A local average in the attractive lattice gas on the dice lattice with two types of bond

The infinite dice lattice has sites A, B and C in each cell (x,y). With a bare letter meaning cell 0, the bonds of type 1 are the translates of A–B, A–B(−1,0), B–C and B–C(−1,0); those of type 2 are the translates of A–B(0,−1) and B–C(0,−1). Each site holds n = 0 or 1 particles. The Boltzmann weight has a factor 3^(nᵢnⱼ) for each bond of type 1, (3/2)^(nᵢnⱼ) for each bond of type 2 and (1/5)^nᵢ for each site. Bound ⟨nᵢ⟩ on site B, averaged over the lattice's symmetries, in any periodic Gibbs state.

Bounds are rounded outwards (lower ones down, upper ones up), and the gaps between them come from the printed numbers.

Averaging over lattice symmetries keeps a state Gibbs. In a Gibbs state any finite set of free sites has Boltzmann probabilities given its boundary (the Dobrushin–Lanford–Ruelle equations), but the boundary's distribution is unknown. So any quantity's average lies between its least and greatest conditional mean, and terms that average to zero by symmetry may be added to it first. The tables give these conditional means, with one boundary state for each distinct row of means, and in each ⟨X⟩ is the wanted average.

Let sites 0 = B(0,−1) and 1 = A be free, with the boundary 2 = A(0,−1), 3 = A(1,−1), 4 = C(0,−1), 5 = C(−1,−1), 6 = C(0,−2), 7 = B, 8 = B(−1,0). Take X = n₀, Y = n₁, V = (n₂ + n₃ + n₄ + n₅ + n₆)/5 and W = (n₇ + n₈)/2. By symmetry ⟨Y⟩ = ⟨V⟩ and ⟨X⟩ = ⟨W⟩.
boundary | odds 00:01:10:11 | X | Y | V | W | X + (9/5)(Y − V) + (8/9)(X − W) | X + (1/2)(Y − V) + (1/4)(X − W)
0000000 | 50:10:10:3 | 13/73 | 13/73 | 0 | 0 | 0.657 | 0.312
0000001 | 50:30:10:9 | 19/99 | 13/33 | 0 | 1/2 | 0.627 | 0.312
0000011 | 50:90:10:27 | 37/177 | 39/59 | 0 | 1 | 0.696 | 0.342
0000100 | 100:20:30:9 | 13/53 | 29/159 | 1/5 | 0 | 0.432 | 0.298
0000101 | 100:60:30:27 | 57/217 | 87/217 | 1/5 | 1/2 | 0.41337 | 0.304
0000111 | 100:180:30:81 | 111/391 | 261/391 | 1/5 | 1 | 0.489 | 0.339
0001000 | 50:10:30:9 | 13/33 | 19/99 | 1/5 | 0 | 0.730 | 0.488
0001001 | 50:30:30:27 | 57/137 | 57/137 | 1/5 | 1/2 | 0.730 | 0.503
0001011 | 50:90:30:81 | 111/251 | 171/251 | 1/5 | 1 | 0.813 | 0.543
0001100 | 100:20:90:27 | 39/79 | 47/237 | 2/5 | 0 | 0.569 | 0.516
0001101 | 100:60:90:81 | 171/331 | 141/331 | 2/5 | 1/2 | 0.578 | 0.534
0001111 | 100:180:90:243 | 333/613 | 423/613 | 2/5 | 1 | 0.659 | 0.574
0011000 | 50:10:90:27 | 39/59 | 37/177 | 2/5 | 0 | 0.905 | 0.731
0011001 | 50:30:90:81 | 171/251 | 111/251 | 2/5 | 1/2 | 0.918 | 0.748
0011011 | 50:90:90:243 | 333/473 | 333/473 | 2/5 | 1 | 0.988 | 0.782
0011100 | 100:20:270:81 | 117/157 | 101/471 | 3/5 | 0 | 0.714 | 0.739
0011101 | 100:60:270:243 | 513/673 | 303/673 | 3/5 | 1/2 | 0.726 | 0.753
0011111 | 100:180:270:729 | 0.781 | 0.711 | 3/5 | 1 | 0.786 | 0.782
0111000 | 50:10:270:81 | 117/137 | 91/411 | 3/5 | 0 | 0.932 | 0.878
0111001 | 50:30:270:243 | 513/593 | 273/593 | 3/5 | 1/2 | 0.938 | 0.887
0111011 | 50:90:270:729 | 0.877 | 0.719 | 3/5 | 1 | 0.982 | 0.906
0111100 | 100:20:810:243 | 351/391 | 0.224 | 4/5 | 0 | 0.659 | 0.834
0111101 | 100:60:810:729 | 0.9058 | 0.4644 | 4/5 | 1/2 | 0.662 | 0.839
0111111 | 100:180:810:2187 | 0.9146 | 0.7223 | 4/5 | 1 | 0.699 | 0.854
1111000 | 50:10:810:243 | 351/371 | 0.227 | 4/5 | 0 | 0.756 | 0.896
1111001 | 50:30:810:729 | 0.9506 | 0.4688 | 4/5 | 1/2 | 0.755 | 0.898
1111011 | 50:90:810:2187 | 0.95537 | 0.72585 | 4/5 | 1 | 0.782 | 0.90714
1111100 | 100:20:2430:729 | 0.9634 | 0.2284 | 1 | 0 | 0.431 | 0.818
1111101 | 100:60:2430:2187 | 0.9665 | 0.4704 | 1 | 1/2 | 0.428 | 0.818
1111111 | 100:180:2430:6561 | 0.970 | 0.727 | 1 | 1 | 0.452 | 0.826
X + (9/5)(Y − V) + (8/9)(X − W) is least at 0000101, so ⟨X⟩ ≥ 0.4133. X + (1/2)(Y − V) + (1/4)(X − W) is greatest at 1111011, so ⟨X⟩ ≤ 0.9072.

Using every such identity gives a linear program for the boundary states' probabilities. Each row below adds one set of free sites, which replaces any that it contains. Gaps are relative to |⟨nᵢ⟩|, which is 0.743 at the last row's midpoint.
region added | unknowns | ⟨nᵢ⟩ ≥ | ⟨nᵢ⟩ ≤ | gap | time
each single site | 30 | 0.578 | 0.817 | 32% | 0.01 s
B(0,−1), A | 72 | 0.635 | 0.802 | 22% | 0.01 s
B(−1,0), A | 200 | 0.719 | 0.764 | 6.1% | 0.06 s
B(−1,0), C(−1,0), A | 144 | 0.722 | 0.760 | 5.1% | 0.04 s
C(−1,−1), B(−1,0), A | 200 | 0.724 | 0.759 | 4.7% | 0.07 s
C(0,−1), A, B, A(1,0) | 144 | 0.728 | 0.755 | 3.6% | 0.05 s
C(0,−1), C(−1,0), A, B, A(0,1) | 144 | 0.728 | 0.753 | 3.4% | 0.06 s
C(−1,0), A, B, C, A(1,0), A(0,1) | 144 | 0.728 | 0.752 | 3.2% | 0.09 s
C(0,−1), C(−1,0), A, B, C, A(1,0), A(0,1) | 24 | 0.728 | 0.752 | 3.2% | 0.02 s
C(0,−1), B(−1,0), C(−1,0), A, B, C, A(1,0), A(0,1) | 272 | 0.7385 | 0.7478 | 1.3% | 0.8 s

In row 9, the range is [0.425, 0.834] from one region and its own symmetries alone, [0.723, 0.755] with identities between single sites and [0.728, 0.753] with those between pairs. With the weight 3^(nᵢnⱼ) changed to w^(nᵢnⱼ), row 9 gives [0.262, 0.263] at w = 3/2, [0.373, 0.378] at w = 2, [0.978, 0.980] at w = 5 and [0.998, 0.999] at w = 8.